A moment bootstrap for the attractive Hubbard model on the diamond chain at n = 1

Spin-½ electrons move on an infinite one-dimensional lattice with sites A, B and C in each cell. Each cell's bonds, with the far end's cell offset in brackets, are A–B, A–C, B–A(1), C–A(1). Coordination numbers are 4 for A, and 2 for B and C.

  H = −Σ_bonds t T_ij + Σ_sites (U/2) q_i²,

with T_ij = Σ_σ (c†_iσ c_jσ + h.c.) and q_i = n_i − 1. Here t = 1 and U = −4. There is n = 1 electron per site, and e is the ground-state energy per site. Which families of operators raise the lower bound on e most?

Bounds on e are rounded outwards (lower ones down, upper ones up). Gaps and percentages come from the rounded bounds.

For any operators O_a, the matrix ⟨O_a† O_b⟩ is positive semidefinite. The expectation values (moments) of a ground state averaged over the symmetries of H, particle–hole included, obey this. So the least energy of all symmetric moments that do, and that have the given density, is a lower bound, which a sum of squares certifies. Sites are named by position, so B1 is site B of cell 1. The equations of motion
  [c↑(A1), H] = −[c↑(B0) + c↑(C0) + c↑(B1) + c↑(C1)] − 4(n↓(A1) − ½) c↑(A1),
  [c↑(B0), H] = −[c↑(A0) + c↑(A1)] − 4(n↓(B0) − ½) c↑(B0)
suggest which O to try.

Positive density matrices on single bonds, kept throughout, give e ≥ −3.8481. At that optimum the amplitudes g = ⟨c†_i↑ c_j↑⟩ around site A have Σg² = 4 × 0.4682² ≈ 0.877, above Pauli's limit ⟨n↑⟩(1 − ⟨n↑⟩) = 0.500 × 0.500 ≈ 0.250. Operators are taken from windows: those of radius 0 to 3, counted in bonds, around the sites A0 B0 hold 2, 6, 9 and 12 sites. Taking as O every c_i and c†_i in the largest window gives −3.1188. That optimum has Σg² = 4 × 0.231² ≈ 0.213. The site is empty, spin up, spin down or doubly occupied with probabilities 0.472, 0.028, 0.028 and 0.472, for which Cauchy–Schwarz allows 0.028(√0.472 + √0.472)² ≈ 0.053, so no state has these moments. Adding b_iσ = (2n_i,−σ − 1)c_iσ gives −2.7572. With windows of radius 0, 1, 2 and 3 this bound is −3.8481, −2.8241, −2.7699 and −2.7572.

Upper bounds come from trial states. Uncorrelated sites, filled at random so as to minimize just the on-site terms, have energy −2. A BCS state (on-site pair amplitudes up to 0.41) gives e ≤ −2.5634. Matrix-product states of bond dimension 16, 40 and 100 give e ≤ −2.5929, −2.6132 and −2.6158. A gap is the distance from a lower bound to −2.6158, relative to the energy −2 + 2.6158 = 0.6158 gained over the uncorrelated sites.

Each round now tries every remaining family and keeps the best. One-site operators fill the window of radius 3, and the others that of radius 2, which has 10 bonds. Here a pair i, j is a bond; a triple i, j, k is any three connected sites; l is two bonds from i; S is the spin. Adjoints and all spin components are included. The 4-site ρ is the density matrix of the sites A0 B0 C0 A1. A ground state also has ⟨[H, O]⟩ = 0, which is tried for number-conserving O of low degree whose equation needs no new moments. Each entry is the rise of the rounded lower bound, in percent of the distance 0.1414 from −2.7572 to the upper bound, and 0 stands for anything under 0.05.
family | new moments at first | round 1 | round 2 | round 3 | round 4 | round 5 | round 6
{n_i, n_i², S_i, c†_i c_j} | 102 | 0 | 5.8 | 0.1 | 0 | 0 | 0
{c_i c_i, c_i c_j} | 39 | 0 | 1.1 | 0.1 | 0 | 0 | 0.1
q_i c_j | 53 | 12.9 | 14.0 | 2.8 | 0.4 | 1.5 | 7.1
S_i c_j | 66 | 17.5 | 20.4 | kept | kept | kept | kept
c†_i c_j c_j | 53 | 11.2 | 14.8 | 4.0 | 0.8 | 1.8 | kept
{c†_i b_j, b†_i b_j} | 185 | 0 | 0.8 | 0 | 0 | 0 | 0
S_i b_j | 66 | 14.6 | 17.5 | 6.9 | kept | kept | kept
q_i b_j | 53 | 11.0 | 10.5 | 1.4 | 0.4 | 1.5 | 3.7
q_i q_j c_k | 295 | 0 | 7.6 | 3.4 | 1.3 | kept | kept
c†_i c_l | 82 | 0 | 0 | 0 | 0 | 0 | 0
q_i c_l | 72 | 12.9 | 2.8 | 0.1 | 0.1 | 0.4 | 2.4
4-site ρ | 156 | 36.8 | kept | kept | kept | kept | kept
⟨[H, O]⟩ = 0 | 0 | no equations | 0.7 | 0.1 | 0 | 0 | 0.1
Once 4-site ρ is in, the gain from q_i q_j c_k grows from 0% to 7.6%. Once 4-site ρ is in, the gain from {n_i, n_i², S_i, c†_i c_j} grows from 0% to 5.8%. Most of what q_i c_j offered in round 2 is also supplied by S_i c_j. Most of what c†_i c_j c_j offered in round 2 is also supplied by S_i c_j.

In the ladder each row adds to those above it. The last columns are some uncertified means at one optimum. Sums and limits use their unrounded values.
added | moments | largest matrix | seconds for this solve alone | lower bound | gap | q_i² on A | q_i² on B and C | T_ij | S_i·S_j | Σg² | its Cauchy–Schwarz limit
bonds only | 8 | 4 | <0.1 | −3.8481 | 200% | 0.676 | 0.676 | 1.873 | −0.243 | 0.877 | 0.219
c_i | 11 | 12 | <0.1 | −3.1188 | 82% | 0.943 | 0.943 | 0.924 | −0.042 | 0.213 | 0.053
b_i | 24 | 24 | <0.1 | −2.7572 | 23% | 0.759 | 0.880 | 0.809 | −0.064 | 0.164 | 0.183
4-site ρ | 180 | 36 | 0.2 | −2.7052 | 15% | 0.785 | 0.856 | 0.780 | −0.054 | 0.152 | 0.169
S_i c_j | 236 | 44 | 0.3 | −2.6764 | 9.8% | 0.760 | 0.845 | 0.783 | −0.043 | 0.153 | 0.182
S_i b_j | 338 | 64 | 0.3 | −2.6667 | 8.3% | 0.748 | 0.847 | 0.779 | −0.044 | 0.152 | 0.189
q_i q_j c_k | 744 | 115 | 0.8 | −2.6648 | 8.0% | 0.749 | 0.848 | 0.776 | −0.044 | 0.150 | 0.188
c†_i c_j c_j | 920 | 135 | 1 | −2.6622 | 7.5% | 0.749 | 0.852 | 0.770 | −0.043 | 0.148 | 0.188
q_i c_j | 1048 | 155 | 2 | −2.6521 | 5.9% | 0.743 | 0.848 | 0.770 | −0.044 | 0.148 | 0.191
all the others at once | 2075 | 201 | 7 | −2.6450 | 4.7% | 0.733 | 0.843 | 0.774 | −0.044 | 0.150 | 0.195
A spin with four neighbours has Σ_j S_i·S_j ≥ −1.5. In the row 'c_i', site A holds a spin with probability 0.056, which allows −0.084, yet the sum is −0.170. The later rows respect this to 0.01 at that site.

From the bound −2.6521 after round 6, leaving out c_i costs 0.0518; b_i costs 0.0294; 4-site ρ costs 0.0142; c†_i c_j c_j costs 0.0106; q_i c_j costs 0.0101; S_i c_j costs 0.0059; S_i b_j costs 0.0010; q_i q_j c_k costs 0.0004.

The gap 0.0292 of the best bound splits among the terms of H by the difference of their uncertified means:
term | coefficient per site | mean in the bound | in the best trial state | part of the gap
q_i² on A | −2/3 | 0.7335 | 0.7447 | −0.007
q_i² on B and C | −4/3 | 0.8426 | 0.8506 | −0.011
T_ij | −4/3 | 0.7743 | 0.7389 | 0.047

Result: −2.6450 ≤ e ≤ −2.6158, a gap of 4.7%. The best mean-field energy found, −2.5634, is too high by 0.0524 to 0.0816.